Four neutrons in the 0j15/2 shell with a schematic force: bounds on the ground state

Four neutrons occupy one j = 15/2 orbit, a finite basis of 16 states. In MeV,
H = −3 n₄ + 3 n₆ + n₈ + 3 n₁₂ − n₁₄,
where n_J counts the pairs of angular momentum J = 0, 2, …, 14. Bound E, the lowest of the 86 levels with any total spin I.

Bounds are rounded outwards (lower ones down, upper ones up), and the certificate's collected terms down. Gaps and percentages come from the printed numbers.

⟨H⟩ depends only on the mean n_J ≥ 0, so minimizing it under any conditions that every state obeys bounds E from below. There are 4·3/2 = 6 pairs, so E ≥ 6·(−3) = −18. That minimum has n₄ = 6.

The square of the rank-k multipole operator (k = 1, …, 15) can't be negative. Recoupled into pairs, it is G_k = 4 + 2 Σ R_k(J) n_J ≥ 0, with R_k(J) = −16{15/2 15/2 J; 15/2 15/2 k} (a 6j symbol). With v particles unpaired (the seniority), the quasi-spin Casimir gives n₀ = (4 − v)(14 − v)/32. The levels divide into 1 with v = 0, 7 with v = 2 and 78 with v = 4, so n₀ ≤ 7/4.

Of these 16 inequalities the minimum violates four. Each step imposes the violated one that raises the bound most. Bounds come from the unrounded minima.
1. G₁ = 4 − (510 n₀ + 486 n₂ + 430 n₄ + 342 n₆ + 222 n₈ + 70 n₁₀ − 114 n₁₂ − 330 n₁₄)/255 is −6.12 there. Imposing G₁ ≥ 0 gives E ≥ −13.90, at n₄ = 75/19 and n₁₄ = 39/19. In its place, G₁₄ (which was −1.6) would give −16.34, G₆ (which was −1.3) would give −16.66 and G₁₁ (which was −0.53) would give −17.11.
2. G₆ = 4 + (125970 n₀ + 21242 n₂ − 55590 n₄ + 4802 n₆ + 39882 n₈ − 36270 n₁₀ + 16354 n₁₂ − 38870 n₁₄)/62985 is −0.751 there. Imposing G₆ ≥ 0 gives E ≥ −13.07, at n₀ ≈ 0.258, n₄ ≈ 3.66 and n₁₄ ≈ 2.08.
Now all 16 hold. For a certificate, subtract the conditions with rounded multipliers, collect terms, and give all 6 pairs the lowest coefficient:
H ≥ H − 0.57 G₁ − 1.1 G₆
≥ −6.680 − 1.060 n₀ + 0.715 n₂ − 1.068 n₄ + 3.680 n₆ + 0.799 n₈ + 0.789 n₁₀ + 2.459 n₁₂ − 1.059 n₁₄
≥ −6.680 − 6·1.068 ≥ −13.09. The unrounded certificate, which isn't printed, proves the stronger −13.07.
Leaving out one group at a time, the linear program falls to −16.34 without the odd-rank G_k and to −13.90 without the even-rank G_k, and can spare seniority.

Trial states in this sector bound E from above. The one of seniority 0, with n_J ≈ 1.75, 0.18, 0.32, 0.46, 0.61, 0.75, 0.89, 1.04, gives E ≤ 2.68. The best vector in 86 determinants (20 ms), with n_J ≈ 0.30, 0.32, 2.17, 0.39, 0.40, 0.85, 0.05, 1.52, gives E ≤ −6.31. The best vector's excess of 6.78 MeV over −13.09 comes from the certificate's terms (multiplier times value in the unrounded state), led by 4.748·0.392 for n₆ (27%), 1.1·1.66 for G₆ (27%), 1.857·0.847 for n₁₀ (23%), 1.867·0.400 for n₈ (11%) and 1.783·0.321 for n₂ (8%).

For O of the form a†a†a† (T1) or a†a†a (T2), the three-body terms of O†O + OO† ≥ 0 cancel, which leaves 40 matrix conditions on the n_J, of size ≤ 8. Step 2 violates 18, above all T2 at rank 19/2. That one implies 74 n₀ + 166 n₂ − 48 n₄ + 51 n₆ + 73 n₈ + 2 n₁₀ + 59 n₁₂ + 6 n₁₄ ≥ 0, where step 2 has −144, and this cut alone gives −11.34. With all 40, a minimum (uncertified) has n_J ≈ 0.17, 0.38, 2.79, 0.00, 0.74, 0.03, 0.00, 1.89.
conditions | E ≥ | gap | time
sum rules | −18.00 | 116% | <1 ms
linear program | −13.07 | 67% | 1 ms
+ T1 | −13.07 | 67% | 30 ms
+ T2 | −9.54 | 32% | 90 ms
Gaps to the upper bound are shares of the 10.06 MeV of binding below 3.75, the mean energy of all states. So −9.54 ≤ E ≤ −6.31 MeV, with the lower bound from the T2 row, whose own certificate isn't printed.

At fixed I, Σ J(J + 1) n_J is fixed too, and each spin gets its own two lower bounds and upper bound. Here are eight of them.
I | levels | linear program | + T1, T2 | E ≤
0 | 3 | −13.07 | −9.50 | −6.31
2 | 4 | −13.02 | −9.52 | −3.12
3 | 2 | −12.02 | −9.29 | 1.16
4 | 6 | −12.89 | −9.46 | −4.34
5 | 3 | −11.89 | −9.34 | 1.16
6 | 7 | −12.69 | −9.35 | −4.19
7 | 4 | −11.70 | −9.02 | −1.86
8 | 7 | −12.42 | −9.20 | −4.49
The ground state lies at or below −6.31. Run on all 23 possible spins, listed or not, the linear program leaves I ≤ 22 for it, the least bound among the rest being −5.14 at I = 24. Adding T1 and T2 leaves I ≤ 14, the least bound among the rest being −6.29 at I = 15. The least of all the spins' bounds, at I = 2, sharpens the result to E ≥ −9.52 MeV.